Ising trigonal bipyramid of five spins with a mode that reaches three spins

With Pauli matrices X, Y, Z, and no cut-off on the quanta, whose energy is the unit,
H = h + a†a + gV(a + a†), g = 0.5,
h = 0.25(Z₁ + Z₂ + Z₃ + Z₄ + Z₅) + 0.25(Z₁Z₂ + Z₁Z₃ + Z₁Z₄ + Z₁Z₅ + Z₂Z₃ + Z₂Z₄ + Z₂Z₅ + Z₃Z₄ + Z₃Z₅),
V = X₁ + X₂ + X₃.
Enclose the lowest energy E.

Bounds, which may include a small safety margin, are rounded outwards (lower ones down, upper ones up). Gaps come from the printed numbers.

h has the lowest level −1.000. With |A|² = A†A, dropping |a + gV|² leaves h − 0.25V² ≥ −2.983, where
V² = 3 + 2(X₁X₂ + X₁X₃ + X₂X₃).
The bound ignores the commutators
C = [h, V] = 0.5i(Y₁ + Y₂ + Y₃) + 0.5i(Y₁Z₂ + Z₁Y₂ + Y₁Z₃ + Z₁Y₃ + Y₁Z₄ + Y₁Z₅ + Y₂Z₃ + Z₂Y₃ + Y₂Z₄ + Y₂Z₅ + Y₃Z₄ + Y₃Z₅),
D = [V, C] = −Z₁ − Z₂ − Z₃ + 2(Y₁Y₂ − Z₁Z₂ + Y₁Y₃ − Z₁Z₃ + Y₂Y₃ − Z₂Z₃) − Z₁Z₄ − Z₁Z₅ − Z₂Z₄ − Z₂Z₅ − Z₃Z₄ − Z₃Z₅,
C†C = 3.75 + Z₁ + Z₂ + Z₃ + 1.5(Z₄ + Z₅) + 0.5(X₁X₂ + Z₁Z₂ + X₁X₃ + Z₁Z₃ + X₂X₃ + Z₂Z₃) + 2(Y₁Y₂ + Y₁Y₃ + Y₂Y₃) + Z₁Z₄ + Z₁Z₅ + Z₂Z₄ + Z₂Z₅ + Z₃Z₄ + Z₃Z₅ + 1.5Z₄Z₅ + Y₁Y₂Z₃ + Y₁Z₂Y₃ + Z₁Y₂Y₃ + Y₁Y₂Z₄ + Y₁Y₂Z₅ + Y₁Y₃Z₄ + Y₁Y₃Z₅ + Y₂Y₃Z₄ + Y₂Y₃Z₅ + Y₁Y₂Z₃Z₄ + Y₁Z₂Y₃Z₄ + Z₁Y₂Y₃Z₄ + Y₁Y₂Z₃Z₅ + Y₁Z₂Y₃Z₅ + Z₁Y₂Y₃Z₅ + Y₁Y₂Z₄Z₅ + Y₁Y₃Z₄Z₅ + Y₂Y₃Z₄Z₅.

Eigenstates have ⟨[H, Va]⟩ = ⟨(C − V)a − gV²⟩ = 0. Adding cg times this and its adjoint turns the square into |a + g(1 − c)V − gcC|², and leaves h − g²[(1 + c²)V² − c(1 − c)D + c²C†C]. Its lowest level, a lower bound on E for any c, is at least −2.941 at c = 0.05, −2.919 at 0.1, −2.917 at 0.15, −2.935 at 0.2 and −3.014 at 0.25 (near the best of eleven values tried, 10 ms in all). For c = 0.15 the operator is
h − 0.255625V² + 0.031875D − 0.005625C†C = −0.78796875 + 0.2125(Z₁ + Z₂ + Z₃) + 0.2415625(Z₄ + Z₅) − 0.5140625(X₁X₂ + X₁X₃ + X₂X₃) + 0.0525(Y₁Y₂ + Y₁Y₃ + Y₂Y₃) + 0.1834375(Z₁Z₂ + Z₁Z₃ + Z₂Z₃) + 0.2125(Z₁Z₄ + Z₁Z₅ + Z₂Z₄ + Z₂Z₅ + Z₃Z₄ + Z₃Z₅) − 0.0084375Z₄Z₅ − 0.005625(Y₁Y₂Z₃ + Y₁Z₂Y₃ + Z₁Y₂Y₃ + Y₁Y₂Z₄ + Y₁Y₂Z₅ + Y₁Y₃Z₄ + Y₁Y₃Z₅ + Y₂Y₃Z₄ + Y₂Y₃Z₅) − 0.005625(Y₁Y₂Z₃Z₄ + Y₁Z₂Y₃Z₄ + Z₁Y₂Y₃Z₄ + Y₁Y₂Z₃Z₅ + Y₁Z₂Y₃Z₅ + Z₁Y₂Y₃Z₅ + Y₁Y₂Z₄Z₅ + Y₁Y₃Z₄Z₅ + Y₂Y₃Z₄Z₅).

The adiabatic bound works with the coordinate q = (a + a†)/2 instead. The zero-point energy of an oscillator of frequency κ gives a†a ≥ (1 − κ²)q² − (1 − κ)/2, and what is left can be minimized at each q. The lowest level of h + qV is concave in q, so it lies above its chords, and its slope is at most 3 in size. At q = 0, ±0.25, …, ±1.75 it is at least −1.001, −1.472, −2.158, −2.873, −3.601, −4.336, −5.075, −5.816. With κ = 0.1 the worst piece is −0.641 − 2.956q + 0.99q² − 0.45, at q ≈ 1.493, so E ≥ −3.298. A finer and wider grid gives −3.297 at κ = 0.1, and a coherent state at q = 1.5 gives E ≤ −2.824.

Ritz gives −1.812 with 1 quantum, −2.268 with 2, −2.691 with 4 and −2.8304 with 8. From below, E ≥ x if every 32×32 pivot Fₙ = h + n − x − (n + 1)g²VFₙ₊₁⁻¹V is positive, where a completed square shows Fₙ ≥ n/2 for large n. With that and Ritz at 25 quanta, E is in [−2.8327646, −2.8327645] (70 ms). Relative to the shift from h's level (≈ 1.83) the gaps are 8.2% (square), 4.6% (commutator) and 25% (adiabatic).

uncertified means | h | V² | D | C†C
lowest level at c = 0 | −0.87 | 8.46 | 4.20 | 0.79
at c = 0.15 | −0.78 | 8.72 | 3.13 | 0.68
Ritz state, with ⟨a†a⟩ ≈ 2.2 | −0.65 | 8.83 | 1.33 | 3.40

As g varies, with the lower bounds on the left:
g | square | commutator (c) | adiabatic (κ) | E | coherent state
0.125 | −1.111 | −1.100 (0.2) | −1.191 (0.7) | [−1.077, −1.076] | −0.999
0.25 | −1.459 | −1.420 (0.2) | −1.641 (0.4) | [−1.345, −1.344] | −1.249
0.375 | −2.074 | −2.014 (0.15) | −2.330 (0.2) | [−1.913, −1.912] | −1.880
0.5 | −2.983 | −2.917 (0.15) | −3.297 (0.1) | [−2.833, −2.832] | −2.824
0.75 | −5.696 | −5.649 (0.05) | −6.088 (0.05) | [−5.602, −5.601] | −5.598
1 | −9.583 | −9.548 (0.05) | −10.020 (0.05) | [−9.523, −9.522] | −9.522